Extinction rate of a population with double branching, coalescence and triplet annihilation

Each site of an infinite chain is empty (0) or holds a particle (1). Strings of adjacent sites change as follows:
1 → 0 at rate 1
010 → 111 at rate 2
11 → 10 and 11 → 01 at rate 2 each
111 → 000 at rate 0.5
Bound the gap α above the empty state: the supremum of the rates at which the mean particle number decays exponentially from every finite start.

Bounds are rounded outwards (lower ones down, upper ones up). The percentage width comes from the printed bounds.

Let [w] count the occurrences of a pattern w, with * for any site, and let a prime denote the expected rate of change. Empty sites can be eliminated, as in [10] = [1] − [11]. Then
[1]′ = 3[1] − 12[11] + 2.5[111]
[11]′ = 4[1] − 14[11] + 4[1*1] − 5[111] − 2[1*11] − 2[11*1] + 3[1111]
[111]′ = 2[1] − 4[11] + 4[1*1] − 13.5[111] − 5[1111] − 4[11*11] + 3[11111]

Lower bounds. These equations need not close. It is enough to find a combination F, at least a multiple of the particle number, with F′ ≤ −γF in every finite configuration; then α ≥ γ.
- F = [1] has F′ = 3[1] − 12[11] + 2.5[111]. On the configurations 1, 11, 101, 111, 1001, 1011, 1101, 1111, −F′/F is −3.00, 3.00, −3.00, 4.17, −3.00, 1.00, 1.00, 4.75. In general −F′ + 3F = 9.5[11] + 2.5[011] ≥ 0, which does not show decay.
- F = 30[1] − 17[11] = 13[1] + 17[01] has F′ = 22[1] − 122[11] − 68[1*1] + 160[111] + 34[1*11] + 34[11*1] − 51[1111]. On the configurations 1, 11, 101, 111, 1001, 1011, 1101, 1111, −F′/F is −0.73, 1.81, 0.40, 1.54, −0.73, 1.23, 1.23, 1.12. In general −F′ + 0.74F = 0.2[1] + 0.42[11] + 75[011] + 34[101] + 34[0011] + 34[0101] + 17[0111] ≥ 0, which does not show decay.
- F = 100[1] − 97[11] + 37[111] = 40[1] + 23[01] + 37[010] has F′ = −14[1] + 10[11] − 240[1*1] + 235.5[111] + 194[1*11] + 194[11*1] − 476[1111] − 148[11*11] + 111[11111]. On the configurations 1, 11, 101, 111, 1001, 1011, 1101, 1111, −F′/F is 0.14, 0.17, 1.34, 0.19, 0.14, 0.38, 0.38, 0.67. In general −F′ − 0.14F = 3.24[11] + 46[0101] + 0.34[0110] + 46[1010] + 87.66[1111] + 148[01010] + 37[11111] ≥ 0, so α ≥ 0.14.

Upper bounds. Ending the process once its particles span more than 3 sites only speeds the decay. The shapes 1, 11, 101, 111 then have the generator G = [[−3,0,0,2], [6,−6,0,0], [2,0,−6,0], [0,6,5,−11.5]]. The vector f = (34, 42, 14, 31) has −Gf = (40, 48, 16, 34.5) ≤ 1.18f, so α ≤ 1.18. Widths 2, 4, 6, 9, 12 with f optimized give 3.00, 0.747, 0.564, 0.500, 0.4861 (the last in 3 s).

An F with F′ ≥ −γF likewise gives α ≤ γ. Linear programs over the patterns up to each length, verified in integers, give:
length | α ≥ | α ≤ | seconds
1 | fails (≈ −3.0) | 6.50 | 0.1
2 | fails (≈ −0.73) | 1.74 | 0.2
3 | 0.152 | 1.20 | 0.2
4 | 0.380 | 0.847 | 0.2
5 | 0.455 | 0.651 | 0.3
6 | 0.474 | 0.566 | 0.7
8 | 0.4817 | 0.507 | 13

So 0.4817 ≤ α ≤ 0.4861, a width of 0.91% of the upper bound. Of the lengths tried, 3 is the first to prove exponential extinction.